The lowest ⁴Pᵉ level of Fe²³⁺, by projecting the repulsion

Fe²³⁺ has three electrons around a clamped point nucleus of charge Z = 26. In the continuum, H = Σᵢ(pᵢ²/2 − 26/rᵢ) + Σᵢ<ⱼ 1/rᵢⱼ hartree. The sector ⁴Pᵉ has spin 3/2, L = 1 and even parity, with multiplets at E₁ ≤ E₂ ≤ …. Enclose E₁.

Bounds and ranges are rounded outwards (lower ends down, upper ends up), with the blocks' levels rounded down. The shares kept and each step's gap come from the printed numbers.

Without repulsion the orbitals lie at −338/n², and ⁴Pᵉ begins with 1s2p² at −507; 1s2p3p at −460.056. So E₁ ≥ −507. As Z → ∞ the lowest level becomes 1s2p². The hydrogenic Slater integrals of 1s2p², in units of Z, are F⁰ = 59/243, G¹ = 112/2187 for 1s2p; F⁰ = 93/512, F² = 45/512 for 2p².

For a projector P on pair functions, Cauchy–Schwarz gives 1/r₁₂ ≥ P(P r₁₂ P)⁻¹P (Bazley). With a single function this replaces ⟨1/r₁₂⟩ by 1/⟨r₁₂⟩. At Z = 26 the three pairs of 1s2p² ⁴Pᵉ are:
pair | number | ⟨1/r₁₂⟩ | ⟨r₁₂⟩ | share kept
1s2p ³P° | 2 | F⁰ − G¹/3 = 5.869 | 0.2070 | 82%
2p² ³Pᵉ | 1 | F⁰ − F²/5 = 4.266 | 0.2776 | 84%
Summed over pairs, that keeps 13.3 of a repulsion of 16.0.

Let P cover all pairs from 1s, 2p, so that an electron outside this set feels no repulsion. Lower all omitted orbitals of each l to the first of them, written for instance ≥3p (Fox). This comparison Hamiltonian splits into blocks. The inner block, with all three in the set, has one state, at −493.736. The others have infinitely degenerate levels. Here are the lowest few, one for each symmetry of the core, which is named by its largest component:
1s2p ³P° + ≥3p: −417.669 − 338/9 ≥ −455.225
1s + ≥3p, ≥3p: −338.000 − 338/9 − 338/9 ≥ −413.112
No such block undercuts −493.736, so E₁ ≥ −493.736.

Next we add hydrogenic shells or compact orbitals r^(l+j) exp(−20.8r), j = 0, 1, …, whose one-electron levels are also replaced by lower bounds. Compact (1,1) means one s and one p in all. At each step E₁ lies above the lesser of the two block columns, and below full CI in the same orbitals, all verified in interval arithmetic. Gaps are relative to 15.690, the best CI energy's rise above −507, and times leave out the integrals and the other moves.
step | added | states | inner block's lowest level | lowest other block | CI | gap | seconds | other moves tried, and their gaps
1 | 1s, 2p | 1 | −493.736 | ³P° + ≥3p at −455.225 | −490.996 | 17% | 0.04 | –
2 | compact (1,1) | 6 | −492.097 | ³P° + ≥3p at −454.502 | −491.166 | 5.9% | 0.01 | 3p: 13%
3 | compact (2,2,1) | 31 | −491.532 | ³P° + ≥3p at −454.337 | −491.283 | 1.6% | 0.02 | 3p: 4.8%
4 | compact (3,3,2,1) | 114 | −491.419 | ³P° + ≥3p at −454.302 | −491.306 | 0.72% | 0.04 | 3p: 1.4%; 3d: 1.5%
5 | compact (5,4,3,2) | 318 | −491.379 | ³P° + ≥3p at −454.286 | −491.309 | 0.45% | 0.2 | 3p: 0.68%; 3d: 0.69%
6 | compact (7,6,5,4,3) | 1616 | −491.343 | ³P° + ≥3p at −454.273 | −491.310 | 0.21% | 0.2 | 3p: 0.44%; 3d: 0.43%
7 | 3d | 1894 | −491.342 | ³P° + ≥3p at −454.272 | −491.310 | 0.20% | 0.2 | 3p: 0.21%
Thus −491.342 ≤ E₁ ≤ −491.310, from step 7.

These diagnostics are uncertified, and use unrounded values. The last CI state's repulsion of 15.4 comes mainly from the pair symmetries below. The fourth column is the share that the projection misses in each step's own CI state. The last is how far the lowest inner level, whichever state that then is, falls if this symmetry's repulsion is dropped.
symmetry | pairs | repulsion | missed at steps 1–7 | fall
³P° | 2.00 | 11.3 | 18%, 3.6%, 1.2%, 0.69%, 0.42%, 0.20%, 0.19% | 11.4
³Pᵉ | 1.00 | 4.06 | 16%, 6.5%, 1.5%, 0.67%, 0.50%, 0.22%, 0.22% | 4.09
In all 0.031 is missed, 71% of it in ³P° pairs, against a last gap of 0.032. Traces aside, the CI state (in brackets, the inner block's) has 1.000 (1.000) s and 2.000 (2.000) p electrons, and in unscreened orbitals it includes 99.5% (99.5%) 1s2p².

A core with L = 0 and even parity can't couple with a free electron to Pᵉ. The ⁴Pᵉ continuum starts at the lowest ³P° level of Fe²⁴⁺, which a separate calculation puts in [−416.706, −416.704]. So E₁ is bound by 74.604 to 74.638 hartree (2030.07 to 2031.01 eV). With the inner block's next level in place of its lowest, the lower bound on E₂ first clears −491.310 at step 1, with −455.225, and reaches −454.272 at step 7, which proves E₂ − E₁ ≥ 37.038.

Beyond first order, Δ = E₁ + (3/4)Z² − 0.61552Z lies in [−0.346, −0.313]. Projection and CI at other charges give:
Si¹¹⁺, Z = 14 (1s, 2p, 3d + 25 compact): E₁ in [−138.715, −138.699], Δ in [−0.333, −0.316]
Ar¹⁵⁺, Z = 18 (1s, 2p, 3d + 25 compact): E₁ in [−232.257, −232.236], Δ in [−0.337, −0.315]